Order of two Bloch levels at X in a tetragonal lattice with space group P4₁22

A particle in the infinite continuum has H = −∇² + V, with

V = −0.1 C₁ + 0.2 C₂ − 0.2 C₃
C₁ = cos x + cos y
C₂ = cos x cos y
C₃ = sin x sin z − sin y cos z

The coordinates are the phases bᵢ·r of the cell's reciprocal basis, so ∇² = ∂x² + ∂y² + 1.5∂z², with energies in units of ħ²b₁²/2m. Reciprocal vectors G = (h, j, l) have integer entries, and |G|² = h² + j² + 1.5l².

At Bloch vector k = (1/2, 0, 0), sector A is even under (x, y, z) → (−x, −y, z + π) and (−x, y, −z). Sector B is odd under (−x, −y, z + π) and (−x, y, −z). Bound their lowest levels, E_A and E_B, and Δ = E_B − E_A.

Bounds are rounded outwards (lower ones down, upper ones up), and each term in a sum's upper bound is rounded up. Percentages, and bounds on Δ for this V, come from the printed numbers.

Term by term V ≥ −(0.1×2 + 0.2×1 + 0.2×2) = −0.8, and subdividing the cell proves V ≥ v = −0.326.

Sector A has symmetrized waves of kinetic energy 0.25, 1.25, 1.75, …, of which seven are needed.

function | kinetic energy t | mean square
f₁ = cos(x/2) | 0.25 | 1/2
f₂ = cos(x/2) cos y | 1.25 | 1/4
f₃ = sin(x/2) sin z | 1.75 | 1/4
f₄ = cos(3x/2) | 2.25 | 1/2
f₅ = cos(x/2) sin y cos z | 2.75 | 1/8
f₆ = cos(3x/2) cos y | 3.25 | 1/4
f₇ = sin(3x/2) sin z | 3.75 | 1/4

C₁f₁ = (1/2) f₁ + f₂ + (1/2) f₄
C₂f₁ = (1/2) f₂ + (1/2) f₆
C₃f₁ = (1/2) f₃ − f₅ + (1/2) f₇
Vf₁ = −0.05 f₁ − 0.1 f₃ − 0.05 f₄ + 0.2 f₅ + 0.1 f₆ − 0.1 f₇

So f₁ has energy θ = 0.25 − 0.05 = 0.2, and squared couplings (after normalization) w₃ = 0.1²/2 = 0.005, w₄ = 0.05² = 0.0025, w₅ = 0.2²/4 = 0.01, w₆ = 0.1²/2 = 0.005 and w₇ = 0.1²/2 = 0.005. W = V − v is nonnegative with mean 0.276 in f₁, so Cauchy–Schwarz gives W ≥ |Wf₁⟩⟨Wf₁|/⟨f₁, Wf₁⟩ (Aronszajn). This rank-one term lifts the lowest level of −∇² + v from −0.076 to at least E, for any E between that and the next level, 0.924, at which Σ w/(t + v − E) ≤ 0.276²/(E + 0.076) − 0.276. At E = 0.187 the left side is 0.005/1.237 + 0.0025/1.737 + 0.01/2.237 + 0.005/2.737 + 0.005/3.237 ≤ 0.0041 + 0.0015 + 0.0045 + 0.0019 + 0.0016 = 0.0136 and the right is at least 0.0136, so E_A ≥ 0.187. V averages −0.05 in f₅, so f₁ + u f₅ has energy (0.2 + 0.1 u + 0.675 u²)/(1 + 0.25 u²), and u = −0.08 gives E_A ≤ 0.197.

Sector B starts at t = 0.25, 1.25, 1.75, …, of which seven are needed.

function | t | mean square
g₁ = sin(x/2) | 0.25 | 1/2
g₂ = sin(x/2) cos y | 1.25 | 1/4
g₃ = cos(x/2) sin z | 1.75 | 1/4
g₄ = sin(3x/2) | 2.25 | 1/2
g₅ = sin(x/2) sin y cos z | 2.75 | 1/8
g₆ = sin(3x/2) cos y | 3.25 | 1/4
g₇ = cos(3x/2) sin z | 3.75 | 1/4

C₁g₁ = −(1/2) g₁ + g₂ + (1/2) g₄
C₂g₁ = −(1/2) g₂ + (1/2) g₆
C₃g₁ = (1/2) g₃ − g₅ − (1/2) g₇
Vg₁ = 0.05 g₁ − 0.2 g₂ − 0.1 g₃ − 0.05 g₄ + 0.2 g₅ + 0.1 g₆ + 0.1 g₇

Here θ = 0.25 + 0.05 = 0.3, and w₂ = 0.2²/2 = 0.02, w₃ = 0.1²/2 = 0.005, w₄ = 0.05² = 0.0025, w₅ = 0.2²/4 = 0.01, w₆ = 0.1²/2 = 0.005 and w₇ = 0.1²/2 = 0.005. Now W has mean 0.376, and E = 0.26 lies between −0.076 and 0.924. The sum is 0.02/0.664 + 0.005/1.164 + 0.0025/1.664 + 0.01/2.164 + 0.005/2.664 + 0.005/3.164 ≤ 0.0302 + 0.0043 + 0.0016 + 0.0047 + 0.0019 + 0.0016 = 0.0443, against 0.376²/0.336 − 0.376 ≥ 0.0447, so E_B ≥ 0.26. V averages 0.05 in g₂, so g₁ + u g₂ has energy (0.3 − 0.2 u + 0.65 u²)/(1 + 0.5 u²), and u = 0.2 gives E_B ≤ 0.281.

So far 0.063 ≤ Δ ≤ 0.094, which already puts A lower. Now let P project on a sector's n functions of least kinetic energy, listed above or not. Ritz's upper bound ignores the rest. Schur's lower bound keeps the couplings to them, but lowers V to −0.326 among them. Aronszajn's lowers W = V + 0.326 ≥ 0 to WP(PWP)⁻¹PW, and also bounds the second level, which Temple's inequality needs.

sector | n | Ritz (upper) | Schur | Aronszajn | Temple | (upper − best lower)/splitting | time
A | 1 | 0.200 | 0.186 | 0.187 | 0.162 | 16% | 4 ms
A | 3 | 0.1969 | 0.1876 | 0.1880 | 0.1740 | 11% | 5 ms
A | 7 | 0.1903 | 0.1886 | 0.1886 | 0.1848 | 2.1% | 5 ms
A | 16 | 0.188767 | 0.188755 | 0.188755 | 0.188682 | 0.015% | 5 ms
A | 36 | 0.18875594 | 0.18875583 | 0.18875583 | 0.18875482 | 0.00014% | 8 ms
B | 1 | 0.300 | 0.256 | 0.260 | 0.231 | 50% | 4 ms
B | 3 | 0.2770 | 0.2681 | 0.2683 | 0.2565 | 11% | 5 ms
B | 7 | 0.2709 | 0.2692 | 0.2692 | 0.2657 | 2.1% | 4 ms
B | 16 | 0.269369 | 0.269357 | 0.269357 | 0.269287 | 0.015% | 6 ms
B | 36 | 0.26935790 | 0.26935779 | 0.26935779 | 0.26935675 | 0.00014% | 8 ms

Hence 0.08060185 ≤ Δ ≤ 0.08060207, and A is lower. Among all the levels at this k (uncertified), E_A is band 1 and E_B is band 2.

First-order perturbation theory gives Δ = 0.1. Second order gives 0.2 − 0.005/1.5 − 0.0025/2 − 0.01/2.5 − 0.005/3 − 0.005/3.5 ≈ 0.18832 for A, which is provably too low, by about 0.54% of |Δ|. For B it gives 0.3 − 0.02/1 − 0.005/1.5 − 0.0025/2 − 0.01/2.5 − 0.005/3 − 0.005/3.5 ≈ 0.26832, which is provably too low, by about 1.3% of |Δ|.

With λV in place of V, the two unrounded second-order sums predict Δ ≈ 0.1 λ − 0.02 λ².

λ | predicted | certified Δ
−1 | −0.120 | [−0.120, −0.119]
0.25 | 0.0238 | [0.0237, 0.0238]
0.5 | 0.0450 | [0.0450, 0.0451]
1 | 0.0800 | [0.0806, 0.0807]
2 | 0.120 | [0.127, 0.128]
4 | 0.0800 | [0.162, 0.163]